Bounds on the spin states of a dimer of e_g ions with six electrons

The cluster has four orbitals and six electrons, with model parameters in eV:
- ions A and B: orbitals z² and x²−y² at ε = 0; U = 1.5, J = 0.3
Each atom has Σ εᵢnᵢ + U Σ nᵢ↑nᵢ↓, plus Kanamori's (U − 5J/2)nᵢnⱼ − 2J Sᵢ·Sⱼ + J(c†ᵢ↑c†ᵢ↓cⱼ↓cⱼ↑ + h.c.) for each pair of its orbitals. The hopping −t Σσ (c†ᵢσ cⱼσ + h.c.) has t = 0.6 for A(z²)–B(z²); t = 0.15 for A(x²−y²)–B(x²−y²).

E(S) is this finite model's lowest energy with total spin S, measured from 6 eV, the rounded minimum without hopping. Which spin is lowest, and how much of the Hilbert space does a proof need?

Bounds are rounded outwards (lower ones down, upper ones up, after a tiny safety margin that can shift even round values). Differences and percentages come from the printed numbers.

Write n(s) for an atom with n electrons and spin s. The atomic multiplets used below are
- A and B: 2(1) at 0.6; 2(0) at 1.2 and 1.8; 3(1/2) at 3; 4(0) at 6

Sort the states of spin S into classes by the multiplet on each atom, merging classes that differ by a symmetry of the bond pattern. If a state's parts have lengths xₖ, then ⟨H⟩ ≥ Σ fₖxₖ² − 2Σ τₖₗxₖxₗ, where fₖ is class k's atomic energy and τₖₗ, for l < k, is the norm of the hopping between two classes. So this comparison matrix's lowest eigenvalue bounds E(S) from below. H also conserves the parity of the electron count in each of {A(z²), B(z²)} and {A(x²−y²), B(x²−y²)}, so each parity sector can have its own matrix, and E(S) is at least the least of their bounds. Numerically a lowest state lies in (even, even) for S = 0 and (odd, odd) for S = 1. There the matrix has three classes for S = 0 and two classes for S = 1.

class | A B | f | τ to earlier rows, S = 0 | τ to earlier rows, S = 1 | x² at the bound, S = 0 | true weight
1 | 3(1/2) 3(1/2) | 0 | – | – | 0.751 | 0.756
2 | 4(0) 2(1) | 0.6 | no such state | 0.750 to 1 | – | –
3 | 4(0) 2(0) | 1.2 | 0.875 to 1 | no such state | 0.158 | 0.157
4 | 4(0) 2(0) | 1.8 | 0.875 to 1 | no such state | 0.091 | 0.087

With their entries unrounded, the matrices' lowest eigenvalues are at least −0.707 and −0.508. Next, keep all states below a cut in f. Alone they give an upper bound. Keeping their coupling to the rest, whose own block is replaced by floors from its comparison matrix, gives a lower bound. For S = 0 the cut keeps 4 of 10 states. The last row is a verified diagonalization, and the others took 0.03 s in all.

method | E(0) | E(1)
classes by charge alone | ≥ −0.742 | ≥ −0.508
classes by multiplet | ≥ −0.707 | ≥ −0.508
classes by multiplet and parity | ≥ −0.707 | ≥ −0.508
cut at 1 eV | [−0.676, 0.001] | [−0.508, −0.507]
all states | [−0.6756, −0.6755] | [−0.5078, −0.5077]

For S = 0 the multiplet bound in the sector shown misses the last row's upper end by 0.0315 eV, or 4.7% of |E(0)|, which measures the gain from hopping. Making the true state's couplings between classes all negative changes nothing, so the slack comes from its parts not attaining the norms and floors. The ground state is a singlet, and the triplet is 167.7 to 167.9 meV higher. Given its upper bound, the rows down to classes by charge alone already exclude the other spin shown.

With every hopping scaled, the bound by multiplet and parity and a numerical eigenvector give these brackets.

factor | E(0) | E(1) | width/|E(0)|
0.25 | [−0.0635, −0.0600] | [−0.05378, −0.05377] | 5.8%
0.5 | [−0.229, −0.216] | [−0.18024, −0.18023] | 6.0%
1.5 | [−1.262, −1.210] | [−0.86432, −0.86431] | 4.3%
2 | [−1.845, −1.774] | [−1.22971, −1.22970] | 4.0%